Bounds from closed walks for the Hubbard model on a chain with hexagons and five sites per cell at n = 1

Spin-½ electrons move on an infinite one-dimensional lattice with sites A, B, C, D and E in each cell. Each cell's bonds, with the far end's cell offset in brackets, are of four types:
  α: A–E, B–E, with t = 1
  β: C–E, D–E, with t = 1
  γ: B–A(1), with t = 1
  δ: A–C(1), D–B(1), with t = 1.5
Coordination numbers are 3 for A and B, 2 for C and D, and 4 for E.

  H = −Σ_bonds t T_ij + Σ_sites U d_i,

with T_ij = Σ_σ (c†_iσ c_jσ + h.c.), n_i = n_i↑ + n_i↓ and d_i = n_i↑ n_i↓. Here U = 2. There is n = 1 electron per site, and e is the ground-state energy per site. What do closed walks prove about e and ⟨d⟩?

Bounds are rounded outwards (lower ones down, upper ones up). Gaps come from the printed bounds, as does the percentage after “at least”, which is rounded down.

The Langer–Mattis bound. The lattice is bipartite, so averaging over particle–hole conjugation makes every ⟨n_iσ⟩ = ½. Then b_iσ = (2n_i,−σ − 1)c_iσ has {b, b†} = 1 and ⟨{c, b†}⟩ = 0, so c and b obey Pauli's principle as two orbitals would. Since d = (c†b + b†c)/4 + n_σ/2, H is quadratic in them apart from U/4 per site, and a level ε of the hopping matrix gives the block [[ε, 0.25], [0.25, 0]] for each spin. Filling the negative levels gives
  e ≥ 0.5 − avg √(ε² + 0.25),
where avg is the mean over that matrix's spectrum. The Fermi sea in a staggered magnetic field ±Δ has ⟨d_i⟩ = ¼ − m_i², m_i being its staggered shift of ⟨n_i↑⟩. With |U|m² ≥ 2Δm − Δ²/|U|,
  e ≤ 0.5 + Δ²/2 − avg √(ε² + Δ²).

At wave number k the levels solve ε⁵ − 9.5ε³ + (8 cos k)ε² + (16.0625 − 6 cos 2k)ε − 13.5 cos k + 4.5 cos 3k = 0. Let w count the walks of j steps to each site, weighted by the product of their t. Then Σw², averaged over the start, is M_2j = avg ε^2j.
  From A (and likewise B), by j:
    1: 1.5 on C(1); 1 on B(−1), E. Σw² = 4.25.
    2: 4.25 on A; 1.5 on D(−2), E(1); 1 on E(−1), B, C, D. Σw² = 26.5625.
    3: 7.875 on C(1); 7.5 on B(−1); 7.25 on E; 3 on B(1); 2.5 on A(−1), D(−1), A(1); 1.5 on E(−2), D(1); 1 on C(−1). Σw² ≈ 204.08.
    4: 26.5625 on A; 14.875 on E(1); 13.5 on E(−1), B; 12.75 on D(−2); 11.75 on D; 11 on C; 4 on B(−2); 3.75 on C(2); 3 on A(−2), A(2); 2.25 on B(2); 1.5 on C(−2). Σw² ≈ 1768.3.
  From C (and likewise D), by j:
    1: 1.5 on A(−1); 1 on E. Σw² = 3.25.
    2: 3.25 on C; 1.5 on B(−2), E(−1); 1 on A, B, D. Σw² = 18.0625.
    3: 7.875 on A(−1); 6.25 on E; 3 on D(−1); 2.5 on B(−1); 2.25 on D(−3); 1.5 on E(−2), C(−1), B(1), C(1); 1 on A(1). Σw² ≈ 131.39.
    4: 18.0625 on C; 14.875 on E(−1); 12.75 on B(−2); 11.75 on B; 11 on A; 8.5 on D; 5.25 on D(−2); 4 on E(1); 3.75 on A(−2); 2.25 on E(−3); 1.5 on C(−2), A(2), C(2). Σw² ≈ 1110.8.
  From E, by j:
    1: 1 on A, B, C, D. Σw² = 4.
    2: 4 on E; 1.5 on A(−1), D(−1), B(1), C(1); 1 on B(−1), A(1). Σw² = 27.
    3: 7.25 on A, B; 6.25 on C, D; 4 on E(−1), E(1); 1.5 on B(−2), D(−2), A(2), C(2). Σw² = 224.25.
    4: 27 on E; 14.875 on A(−1), D(−1), B(1), C(1); 13.5 on B(−1), A(1); 4 on C(−1), D(1); 3 on E(−2), E(2); 2.25 on D(−3), C(3). Σw² = 2038.6875.
    5: 62.8125 on A, B; 49.3125 on C, D; 47.25 on E(−1), E(1); 23.25 on D(−2), C(2); 21.25 on B(−2), A(2); 9 on A(−2), B(2); 3 on C(−2), D(2); 2.25 on E(−3), E(3). Σw² ≈ 19394.
Carried on to j = 6, this gives M_2 = (2 × 4.25 + 2 × 3.25 + 4)/5 = 3.8, M_4 = (2 × 26.5625 + 2 × 18.0625 + 27)/5 = 23.25, M_6 = 179.0375, M_8 ≈ 1559.4, M_10 ≈ 14529 and M_12 ≈ 140600. Numbers marked ≈ are rounded from exact fractions, which the later steps use.

In x = ε², the square root has negative even derivatives and positive odd ones. So Gauss's quadrature overestimates its mean, and Radau's, with an extra node at x = 0, underestimates it.
  One Gauss node, at M_2: e ≥ 0.5 − √(3.8 + 0.25) ≥ −1.5125.
  One Radau node, at M_4/M_2 = 465/76 with weight M_2²/M_4 = 1444/2325, and Δ = 0.5: 0.5 + 0.125 − (881/2325) × 0.5 − (1444/2325)√(465/76 + 0.25) gives e ≤ −1.1317.
More nodes are zeros of the orthogonal polynomials P_(j+1) = εP_j − a_j P_(j−1), with a_j = 3.8, 881/380, 69890/16739, ≈2.3198, ≈2.8321, ≈1.9554. An equation with ≈ has rounded coefficients, and the nodes solve the exact one. Each sum is of weight × square root, and its bound is certified from unrounded values.
  Gauss, to M_6: 3524x² − 36275x + 55912 = 0 at 1.88740 and 8.40630; 0.70661 × 1.46198 + 0.29339 × 2.94216 ≈ 1.89625, so e ≥ −1.3963.
  Radau, to M_8, Δ = 0.3: x² − 12.613x + 30.059 ≈ 0 at 3.189760 and 9.423704; 0.178919 × 0.300000 + 0.631643 × 1.811011 + 0.189438 × 3.084429 ≈ 1.781896, so e ≤ −1.2368.
  Gauss, to M_10: x³ − 15.446x² + 59.212x − 44.934 ≈ 0 at 1.00537, 4.49332 and 9.94689; 0.41913 × 1.12043 + 0.43993 × 2.17792 + 0.14094 × 3.19326 ≈ 1.87780, so e ≥ −1.3778.
  Radau, to M_12, Δ = 0.2: x³ − 17.401x² + 83.877x − 103.71 ≈ 0 at 1.91074, 5.35599 and 10.13426; 0.10140 × 0.20000 + 0.46457 × 1.39669 + 0.31105 × 2.32293 + 0.12298 × 3.18971 ≈ 1.78396, so e ≤ −1.2639.
Walks of 16 steps give −1.3743 ≤ e ≤ −1.2732, and of 24 steps give −1.3721 ≤ e ≤ −1.2783, and of 32 steps give −1.3717 ≤ e ≤ −1.2800, in <0.1 s. By Radau's rule the lower formula is at most −1.3715.

Anderson's bound instead spreads one cell of H − μN over equivalent terms of an operator h on the sites D0 E0 B1 E1 A2 C3, numbered from 1, and takes its lowest level over all particle numbers. Sites are named by position, so B1 is site B of cell 1. The best weights, at μ = 1, round to
  h = −2 T_34 − 2 T_12 − T_35 − 3 T_13 + 4.06 d_3 − 0.06 d_5 + 4 d_1 + 0.97 d_2 + 1.03 d_4 − 2.03 n_3 + 0.03 n_5 − 2 n_1 − 0.48 n_2 − 0.52 n_4.
With 0, 1, 2, … electrons the lowest levels are about 0.00, −5.85, −10.50, −11.95, −13.114, −13.114, −13.115, −13.115, −13.115, −11.95, −10.50, −5.85, 0.00. The proved minimum gives e ≥ [−13.1149 + 1 × 5]/5 ≥ −1.6230. A separate certificate, not shown, has less rounded coefficients, and its own minimum over all particle numbers gives −1.6228.
Below, U varies, and the best bounds' gap is relative to |upper bound|.
U | Langer–Mattis | cluster | upper bound | gap
0.5 | −1.6653 | −1.9543 | −1.6535 | 0.71%
1 | −1.5577 | −1.8380 | −1.5288 | 1.9%
2 | −1.3717 | −1.6228 | −1.2800 | 7.2%
4 | −1.0895 | −1.2621 | −0.8419 | 29%
8 | −0.7461 | −0.7948 | −0.4588 | 63%
The cluster is better in no row. At large U the two formulas tend to −7.6/|U| and −3.8/|U|.

At U = 2, a matrix-product state of bond dimension 100 improves the upper bound to −1.3175, so at least 40% of the gap between the two 32-step bounds lies on the upper side. Thus −1.3717 ≤ e ≤ −1.3175. The lower bound comes from walks of 32 steps, by a separate certificate that is not shown. Since e is concave in U with slope ⟨d⟩, the chord to U = 4 gives ⟨d⟩ ≥ (−1.0895 + 1.3175)/2 ≥ 0.114, and that to U = 0.5 gives ⟨d⟩ ≤ (−1.3175 + 1.6653)/1.5 ≤ 0.232. Uncertified, the lower formula's slope is 0.169, and the best trial state has 0.198.